Delsarte–Yudin and Cohn–Woo three-point bounds for 78 particles on the sphere S¹⁵ with the logarithmic repulsion −ln r

N = 78 classical particles lie on the unit sphere in ℝ¹⁶, and r is the chord between two. The energy E sums −ln r over all 3003 pairs, and E₀ is its minimum.

Bounds are rounded outwards (lower ones down, upper ones up). The percentages that pairs and triples leave or close come from the printed bounds.

With t = x·y = 1 − r²/2, a pair has f(t) = −½ ln(2 − 2t). The zonal polynomials of S¹⁵ are P₁ = t, P₂ = (16t² − 1)/15, P₃ = (6t³ − t)/5, P₄ = (120t⁴ − 36t² + 1)/85, … By the addition theorem, each structure factor S_k = 1 + (1/39) Σ_pairs P_k(t) is a sum of squares. For h = Σ c_k P_k,
E = 3042 c₀ − 39 h(1) + Σ_pairs (f − h) + 39 Σ_(k≥1) c_k S_k,
so E₀ ≥ 3042 c₀ − 39 h(1) if h ≤ f and c₁, c₂, … ≥ 0.

Where should h touch f? The uniform moments are ⟨t^j⟩ = 0, 1/16, 0, 1/96, … If S₁ to S_m vanished, a particle's 77 partners would have Σ t^j = 78⟨t^j⟩ − 1 = −1, 31/8, −1, −3/16, … up to j = m. Rule m, the Gauss or Radau quadrature for these sums, puts w partners at each root t of a polynomial. As f's derivatives are nonnegative, its Hermite interpolant there is an h ≤ f. Each has c_k ≥ 0, and proves E₀ ≥ 39 Σ w f. The last column is the rule's own 1 + Σ w P_(m+1)(t), which no real configuration can make negative. All entries are calculated from the unrounded t and w.
m | polynomial | t (w) | f(t) | lower bound | S_(m+1)
1 | 77t + 1 | −0.013 (77) | −0.3530 | −1060.2 | −4.1
2 | (t + 1)(608t − 23) | −1 (3.77), 0.038 (73.23) | −0.6931, −0.3273 | −1036.66 | −3.3
3 | 488t² + 120t − 23 | −0.372 (21.53), 0.127 (55.47) | −0.5049, −0.2789 | −1027.343 | 0.87
At m = 4 the rule needs w = −1.8 at t = −1. Rule 3 has S₅ = 1.5, S₆ = 1.0, S₇ = 0.83, S₈ = 1.0, S₉ = 1.1, and nothing negative up to k = 16, so by duality those degrees add nothing.

For an explicit h of degree 3, round the nodes to −0.37, −0.37, 0.13, 0.13 (doubled where h is tangent). Calculated unrounded and shown to 6 decimals, f's divided differences are
order 0: −0.503979, −0.503979, −0.276943, −0.276943
order 1: 0.364964, 0.454073, 0.574713
order 2: 0.178219, 0.24128
order 3: 0.126122
h = −0.503979 + 0.364964(t + 0.37) + 0.178219(t + 0.37)² + 0.126122(t + 0.37)²(t − 0.13)
= −0.346789 + 0.501978t + 0.255153t² + 0.126122t³
= −0.330842 + 0.522999 P₁ + 0.239206 P₂ + 0.105102 P₃.
Here f − h = (t + 0.37)²(t − 0.13)² f⁽⁴⁾(ξ)/24 ≥ 0, h(1) = 0.536465 and E₀ ≥ −1027.35.

Could real particles follow rule 3? Call its shells A, B. The polynomials ℓ_a = Σ ℓ_ak P_k that are 1 on shell a and 0 on the others are 0.2536 − 2.004 P₁, 0.7464 + 2.004 P₁. Sums of their products would be uniform averages, so a pair in shell c, at t, would carry 78 Σ ℓ_ak ℓ_bk P_k(t)/n_k − ℓ_a(1)δ_bc − ℓ_b(1)δ_ac triangles with the other sides a and b, where n_k = 1, 16 counts harmonics. The table uses the unrounded t and ℓ.
ab on c | Gram determinant | count
AA on A | 0.481 | 1.225
AB on A | 0.742 | 19.306
BB on A | 0.817 | 36.163
AA on B | 0.742 | 7.494
AB on B | 0.817 | 14.037
BB on B | 0.956 | 40.431
The counts aren't all integers. About one particle, each of its B partners would see others at azimuthal cosines −0.395 (×14.037), 0.112 (×40.431), so (from the unrounded values) their structure factors on S¹⁴ would start 0, 0, 0.24, 1, 1.38, 0.97.

For three distinct particles x, y, z let u = x·y, v = x·z, p = y·z − uv and q = (1 − u²)(1 − v²). The zonal polynomials of the azimuths about x become Q₀ = 1, Q₁ = p, Q₂ = (15p² − q)/14, Q₃ = (17p³ − 3pq)/14, Q₄ = (323p⁴ − 102p²q + 3q²)/224, Q₅ = (399p⁵ − 190p³q + 15pq²)/224, … Averaged over triples, M_k[i, j] = 76⟨u^i v^j Q_k⟩ + ⟨u^(i+j) (1 − u²)^k⟩ is positive semidefinite, by the same addition theorem, and the Gram determinant requires q ≥ p². A semidefinite program adds this up to total degree D, and interval arithmetic verifies its bound.
D | moments | nearest shells t (w) with w > 0.06, uncertified | lower bound | seconds
6 | 22 | −0.37 (21.5), 0.13 (55.5) | no gain | 0.1
8 | 40 | −0.37 (21.5), 0.13 (55.5) | no gain | 0.4
10 | 66 | −0.37 (21.5), 0.13 (55.5) | no gain | 0.9
12 | 101 | −0.37 (21.5), 0.13 (55.5) | no gain | 1.5

The best of 311 numerical descents has, numerically, 11 kinds of site, with t from −0.512 to 0.320. Its verified energy gives −1027.343 ≤ E₀ ≤ −1027.097. Random positions average −989.05, so the correlation energy (the amount that the upper bound saves) is 38.05. Pairs alone leave 0.65% of the correlation energy. Triples close 0% of that at D = 6, 0% at D = 8, 0% at D = 10 and 0% at D = 12, leaving 0.65%.